Ground-state energy of soft matter in 5 dimensions with the harmonic contact repulsion max(0, 1 − r/2.1)²

Identical classical particles lie in 5 dimensions at mean density 1, with the pair energy v(r) = max(0, 1 − r/2.1)². They may coincide. Bound e₀, the infimum of the energy per particle e over all periodic configurations, with any cell and any number of particles in it.

Bounds are rounded outwards (lower ones down, upper ones up). Unless stated otherwise, gaps come from the printed bounds, and shares of the gap are rounded so that they add up.

Poisson summation gives, for any smooth and rapidly falling radial h,
e = [ĥ(0) − h(0)]/2 + ½ Σ n (v − h)(r) + ½ Σ m ĥ(k),
where n is the mean number of partners at distance r, m ≥ 0 is the Bragg intensity at |k| > 0 (1 for each reciprocal vector of a lattice), and transforms use exp(−2πik·x). The first term is Cohn and Kumar's bound if h ≤ v and ĥ ≥ 0. Numerically v̂(0) = 10.237, and v̂ dips to −0.018 at k = 0.78, so h = v isn't allowed. The D₅* crystal has its first Bragg shell at 1.231, and putting that at the dip would take (1.231/0.78)⁵ = 9.8 particles per site.

The best trial crystal from a wider scan, and four of its rivals, with each pair on a site costing v(0) = 1. Both v and e use the unrounded r, and e covers all shells, with the tail bounded.
crystal | per site | first three r (n) on other sites | v(r) | e, at most
D₅* | 1 | 1.149 (10), 1.284 (32), 1.625 (40) | 0.205, 0.151, 0.0513 | 4.592
A₅⁺³ | 1 | 1.202 (30), 1.473 (30), 1.901 (132) | 0.183, 0.0892, 0.00895 | 4.673
A₅* | 1 | 1.092 (12), 1.381 (30), 1.465 (20) | 0.230, 0.117, 0.0914 | 4.723
ℤ⁵ | 2 | 1.149 (20), 1.625 (80), 1.99 (160) | 0.205, 0.0513, 0.00276 | 4.824
A₅ | 2 | 1.358 (60), 1.921 (180), 2.352 (280) | 0.125, 0.00730, 0 | 4.903

A certificate of degree 3. With x = 0.5πr² and y = πk²/0.5, the transform takes x, x², x³ times e⁻ˣ to 2.5 − y, 8.75 − 7y + y², 39.375 − 47.25y + 13.5y² − y³ times 0.5^(−5/2) e⁻ʸ. So
h = (0.862 − 0.193x + 0.319x² − 0.0456x³) e⁻ˣ has
ĥ = 0.5^(−5/2) (1.37525 + 0.1146y − 0.2966y² + 0.0456y³) e⁻ʸ.
Interval arithmetic proves h ≤ v and ĥ ≥ 0. It's nearly tight at r = 0.34 (v = 0.7024, h = 0.6982), r = 2.06 (v = 0.0003628, h = 0.0003104) and k = 0.82 (ĥ = 0.00033). With ĥ(0) = 7.7796 it gives e₀ ≥ 3.4.

Higher degrees, verified in the same way, with the best of five widths. Gaps are relative to the correlation energy, 0.527, by which the upper bound undercuts the 5.119 of uncorrelated particles. The shells (uncertified) are the first with a weight over 0.001 in the relaxed optimum, the cheapest n, m ≥ 0 that obey Poisson's formula to that degree. No configuration need have them.
degree | x/πr² | r (n) | k (m) | lower bound | gap | seconds (for that width)
3 | 0.5 | 0.344 (9.66), 2.059 (644) | 0.818 (49.7) | 3.50 | 207% | 0.09
7 | 0.5 | 0.421 (11.2), 2.004 (473), 2.979 (1781) | 0.779 (36.9), 1.245 (117) | 4.058 | 101% | 0.1
15 | 1 | 0.353 (5.2), 0.473 (5.92), 2 (464) | 0.779 (37), 1.238 (117) | 4.104 | 93% | 0.2
27 | 1 | 0.298 (3.08), 0.487 (8.32), 1.999 (458) | 0.777 (35.8), 1.239 (109) | 4.117 | 90% | 0.3
41 | 1.5 | 0.295 (2.99), 0.487 (8.42), 1.999 (457) | 0.777 (35.7), 1.239 (109) | 4.117 | 90% | 0.6
So 4.117 ≤ e₀ ≤ 4.592.

The gap, from unrounded values, shell by shell in the best trial state:
shell | n or m | share of gap
r = 1.149 | 10 | 11.2%
r = 1.284 | 32 | 32.2%
r = 1.625 | 40 | 19.2%
k = 1.231 | 40 | 0.1%
k = 1.741 | 90 | under 0.1%
k = 2.132 | 240 | 4.3%
Farther shells supply 33.0%.

The last h also proves e₀ ≥ 4.57ρ − 0.453 at every density ρ.